Be³⁺ in a spherical cavity: local-energy bounds

In atomic units, H = −½∇² − 4/r acts in the 3D continuum region r < 1, with ψ = 0 at r = 1. Bound E, the lowest level with ℓ = 3, from both sides. Levels are counted within that sector.

Bounds, including intermediate ones, are rounded outwards (lower ones down, upper ones up). Gaps and shortfalls come from the printed numbers.

Removing the wall at r = 1 lowers every level, to the Coulomb level n = 3 + 1 = 4, so E ≥ −4²/(2·4²) = −0.5000. A share 0.14 of the kinetic energy holds −4/r above its level n = 4, −0.5/0.14. The other 0.86 sees the empty cavity, whose lowest level exceeds 24.41, so E ≥ 0.86·24.41 − 0.5/0.14 ≥ 17.42. The tangent 4/r ≤ (13/8)/r² + 32/13 turns the empty cavity's Bessel order 7/2 into 3. That function's first positive zero exceeds 6.38, so E ≥ 6.38²/2 − 32/13 ≥ 17.89.

Put r = x and write the radial function as r³ f(x). On 0 < x < 1,
  Hf = [−x f″ − 8f′ − 8f]/(2x).
The boundary condition is f(1) = 0. If f > 0 inside, E lies between the extremes of the local energy e = Hf/f (Barta). For e to stay finite, f needs f′(0) = −f(0) (the cusp) and f″(1) = −8f′(1).

For f = a₀ + a₁x + a₂x² + a₃x³ that means a₀ + a₁ = 0, a₀ + a₁ + a₂ + a₃ = 0 and 4a₁ + 9a₂ + 15a₃ = 0, so f = 3 − 3x − 2x² + 2x³ = (1 − x)(3 − 2x²). Then e = (30 + 8x)/(3 − 2x²), which is least at x = 0 and greatest at x = 1, so 10 ≤ E ≤ 38.

Degree 4 allows:
  f = (1 − x)(5 − 8x² + 4x³) = 5 − 5x − 8x² + 12x³ − 4x⁴,
  f′ = −5 − 16x + 36x² − 16x³,
  f″ = −16 + 72x − 48x²,
  2x·Hf = 184x − 296x² + 80x³ + 32x⁴,
  e = (92 − 56x − 16x²)/(5 − 8x² + 4x³).
Expand both polynomials in x^j(1 − x)^(3 − j):
j | numerator | denominator | ratio
0 | 92 | 5 | 18.40
1 | 220 | 15 | 14.67
2 | 148 | 7 | 21.14
3 | 20 | 1 | 20.00
The denominators are positive, so f has no other zero and e is a weighted mean of the ratios. Rows 1 and 2, rounded outwards, prove 14.66 ≤ E ≤ 21.15. Subdivision sharpens that to 16.79 ≤ E ≤ 20.15, with e least near x = 0.33.

Degree 8 does better:
  f = (1 − x)(23 − 37x² + x³ + 30x⁴ − 11x⁵ − 4x⁶ + 2x⁷) = 23 − 23x − 37x² + 38x³ + 29x⁴ − 41x⁵ + 7x⁶ + 6x⁷ − 2x⁸,
  f′ = −23 − 74x + 114x² + 116x³ − 205x⁴ + 42x⁵ + 42x⁶ − 16x⁷,
  f″ = −74 + 228x + 348x² − 820x³ + 210x⁴ + 252x⁵ − 112x⁶,
  2x·Hf = 850x − 844x² − 1580x³ + 2228x⁴ − 218x⁵ − 644x⁶ + 192x⁷ + 16x⁸,
  e = (425 + 3x − 787x² + 327x³ + 218x⁴ − 104x⁵ − 8x⁶)/(23 − 37x² + x³ + 30x⁴ − 11x⁵ − 4x⁶ + 2x⁷).
Expand both polynomials in x^j(1 − x)^(7 − j):
j | numerator | denominator | ratio
0 | 425 | 23 | 18.478
1 | 2978 | 161 | 18.497
2 | 8156 | 446 | 18.287
3 | 11312 | 621 | 18.216
4 | 8591 | 469 | 18.318
5 | 3612 | 198 | 18.242
6 | 804 | 44 | 18.273
7 | 74 | 4 | 18.500
Rows 3 and 7, rounded outwards, prove 18.215 ≤ E ≤ 18.500. Subdivision sharpens that to 18.275 ≤ E ≤ 18.500, with e least near x = 0.64.

The next level in the sector is Δ ≈ 28.5 higher. Polynomials fitted to flatten e about a numerical solution's energy, checked exactly, give:
degree | lower | upper | gap/Δ | seconds
5 | 17.2 | 19.3 | 0.074 | 0.008
7 | 18.254 | 18.323 | 0.0024 | 0.01
9 | 18.2884 | 18.2897 | 4.6e-5 | 0.02
11 | 18.288999 | 18.289015 | 5.6e-7 | 0.02

At E ≈ 18.29 the eigenfunction's series begins 1 − x − 1.59x² + 1.64x³ + 1.02x⁴ − 1.14x⁵, and f/23 begins 1 − x − 1.61x² + 1.65x³ + 1.26x⁴ − 1.78x⁵. The printed f of degree 8 has ⟨r⟩ ≈ 0.6746, against 0.6746 for the eigenfunction (both uncertified). Its bounds are 0.0079 Δ apart, while its mean energy is only 1.9e-7 Δ above E (from unrounded values). The comparison bounds fall short of the best upper bound by 0.66 Δ (free atom), 0.030 Δ (shared kinetic energy) and 0.014 Δ (inverse-square tangent).

Local-energy bounds on the same level as the outer wall moves:
outer wall's r | lower | upper
0.7 | 41.103 | 41.104
0.9 | 23.342 | 23.343
1 | 18.289 | 18.290
1.3 | 9.718 | 9.719